A bulk donor with Rashba coupling, in a Zeeman field

In effective atomic units, H = ½p² + 1.5(σ_xp_y − σ_yp_x) − 0.05σ_z − 1/r, with Pauli matrices σ. Enclose E, the lowest level with J_z = L_z + σ_z/2 = 1/2 and even parity in z, in the 3D continuum.

Bounds, including intermediate ones, are rounded outwards (lower ones down, upper ones up). Gaps and percentages come from the printed numbers.

Without the attraction, H₀ has the lowest band ½p² − √((1.5p_y)² + (1.5p_x)² + 0.05²). At its minimum the spin makes an angle with the field whose cosine is 1/45, and the energy is E₀ = −1.5²/2 − 0.05²/4.5 ≈ −1.12556.

Absorbing the coupling into a matrix gauge field costs at most (2.25 + 2.25)/2, so the diamagnetic inequality gives E ≥ −0.5 − 2.25 − 0.05 = −2.8. Giving 0.195p² to the attraction puts its lowest level in this sector, n = 1, at −0.5/0.39. Then the band of H₀ − 0.195p² starts at −1.5²/1.22 − 0.61·0.05²/4.5 ≥ −1.8447. Together, E ≥ −3.1268. From above, the trial function e^(−λr) with nℓ, m, spin = 1s, 0, ↑ has ⟨H⟩ = 0.5λ² − λ − 0.05, and λ = 1 gives E ≤ −0.55.

To prove E ≥ ε, show that H − ε has no negative eigenvalue. For a share t of the kinetic energy, write H − ε = [t(p² + λ²)/2 − 1/r] + W. The bracket is diagonal in the Sturmians, which are Coulomb functions with the common exponent λ and ⟨1/r⟩ = 1. Its entries are tλn − 1, with n = radial nodes + ℓ + 1, so only the first few are negative. If W ≥ 0, then W ≥ WP(PWP)⁻¹PW for any projector P (Aronszajn), and with P on a few Sturmians that leaves a finite matrix. For one function φ, with w = ⟨s, Wφ⟩ on each Sturmian s, the determinant changes sign, so that one negative eigenvalue is lifted, if ⟨φ, Wφ⟩ + Σw²/(tλn − 1) < 0. Sturmians left out of a table have w = 0.

Take t = 0.32, λ = 2.2 and ε = −2.43. Then the band of H₀ − 0.16p² starts at −1.5²/1.36 − 0.68·0.05²/4.5 ≥ −1.65479. That is at least ε + tλ²/2 = −1.6556, so W ≥ 0. For the single Sturmian φ with nℓ, m, spin = 1s, 0, ↑,
  Wφ = [1.496/r + 0.01 + 1.5(σ_xp_y − σ_yp_x) − 0.05σ_z]φ.
The table has each operator's element between s and φ at λ = 1. By scaling, w is their sum with the weights 0.01/2.2 ≈ 0.0045455, 1.5 and −0.05/2.2 ≈ −0.022727, plus 1.496 for s = φ.
s (nℓ, m, spin) | overlap | σ_xp_y − σ_yp_x | σ_z | w | tλn − 1 | w²/(tλn − 1)
1s, 0, ↑ | 1 | 0 | 1 | 1.478 | −0.296 | −7.380
2s, 0, ↑ | −√2/2 | 0 | −√2/2 | 0.01286 | 0.408 | 4.1e-4
2p, 1, ↓ | 0 | −1 | 0 | −1.500 | 0.408 | 5.515
The last column and ⟨φ, Wφ⟩ = 1.478 add up to −0.39 < 0. That lifts the bracket's only negative entry, so E ≥ −2.43.

A mixture φ = Σ c·s does better, at t = 0.28, λ = 2 and ε = −2.2. Then the band of H₀ − 0.14p² starts at −1.5²/1.44 − 0.72·0.05²/4.5 = −1.5629. That covers ε + tλ²/2 = −1.64. With ⟨X⟩ for ⟨s, Xφ⟩ at λ = 2,
  w = ⟨s, Wφ⟩ = 1.44·n·c + 0.2⟨1⟩ + 1.5⟨σ_xp_y − σ_yp_x⟩ − 0.05⟨σ_z⟩.
s (nℓ, m, spin) | c | ⟨1⟩ | ⟨σ_xp_y − σ_yp_x⟩ | ⟨σ_z⟩ | w | tλn − 1 | w²/(tλn − 1)
1s, 0, ↑ | 5 | 2.500 | −2.000 | 2.500 | 4.575 | −0.44 | −47.57
2s, 0, ↑ | 0 | −1.768 | 0 | −1.768 | −0.2652 | 0.12 | 0.5861
2p, 1, ↓ | 2 | 2.000 | −5.000 | −2.000 | −1.240 | 0.12 | 12.81
3s, 0, ↑ | 0 | 0 | 1.155 | 0 | 1.733 | 0.68 | 4.417
3p, 1, ↓ | 0 | −1.000 | 0 | 1.000 | −0.2500 | 0.68 | 0.092
3d, 0, ↑ | 0 | 0 | −1.633 | 0 | −2.450 | 0.68 | 8.827
Here Σ cw = 20.40 and the last column sums to −20.84. Their total is negative, so E ≥ −2.2.

Now P takes all Sturmians with n ≤ N. The upper bound is Rayleigh–Ritz's in the same shells, with its own λ, and both are checked in interval arithmetic.
N | functions | λ | t | lower | upper | gap/binding | seconds, given λ
1 | 1 | 2.2 | 0.32 | −2.43 | −0.5 | 2.3 | 0.009
2 | 3 | 2.1 | 0.27 | −2.15 | −1.70 | 0.53 | 0.009
3 | 6 | 2 | 0.257 | −2.032 | −1.883 | 0.18 | 0.01
5 | 15 | 2 | 0.244 | −1.9777 | −1.9659 | 0.014 | 0.01
7 | 28 | 2 | 0.24 | −1.97327 | −1.97244 | 9.8e-4 | 0.01
10 | 55 | 2 | 0.243 | −1.9729388 | −1.9729274 | 1.3e-5 | 0.02
14 | 105 | 2 | 0.24 | −1.972934595 | −1.972934558 | 4.4e-8 | 0.02
With E₀ = −1013/900, the binding energy obeys 0.847379002 ≤ E₀ − E ≤ 0.847379040, and relative gaps use its lower end. The earlier lower bounds fall short of the best upper one by 97.6% (diamagnetic inequality), 136% (shared kinetic energy), 54% (one-function projection) and 27% (mixture).

Perturbation theory from −1/2 adds −0.05 at first order, and −2.25 (ℓ = 1) at second order. Its total, −2.800, is below the best lower bound by 97.6% of the binding energy.

Keeping only the lowest angular momenta, at N = 10 and the same λ, with t searched afresh:
max ℓ | its weight in ψ at N = 14 (uncertified) | lower | upper
0 | 0.4952 | −2.44 | −0.5
1 | 0.3895 | −2.13 | −1.78
2 | 0.0804 | −2.022 | −1.915
3 | 0.0267 | −1.986 | −1.960
4 | 0.0060 | −1.9764 | −1.9693

The best Ritz function's moments (uncertified), with the first trial's in brackets, are ⟨1/r⟩ ≈ 1.37 (1.00), ⟨r⟩ ≈ 1.06 (1.50), ⟨σ_xp_y − σ_yp_x⟩ ≈ −1.71 (0) and ⟨σ_z⟩ ≈ 0.164 (1.00).

Other levels, bounded the same way:
sector | level | lower | upper | level − E ≥ | ≤
J_z = −1/2, even in z | 1 | −1.95871 | −1.95870 | 0.01422 | 0.01424
J_z = 3/2, even in z | 1 | −1.57473 | −1.57471 | 0.39820 | 0.39823
J_z = −3/2, even in z | 1 | −1.57088 | −1.57087 | 0.40205 | 0.40207

The sector's lowest level of H + gσ_z is concave in g, and its slope is the mean ⟨σ_z⟩. So the chords between lower bounds at ±g and E ≤ −1.972934558 enclose that mean.
g | lower at g | lower at −g | mean ≥ | ≤
0.01 | −1.971315673 | −1.974596835 | 0.1618 | 0.1663
0.002 | −1.972607344 | −1.973263579 | 0.16360 | 0.16452
0.0002 | −1.972901792 | −1.972967416 | 0.16383 | 0.16429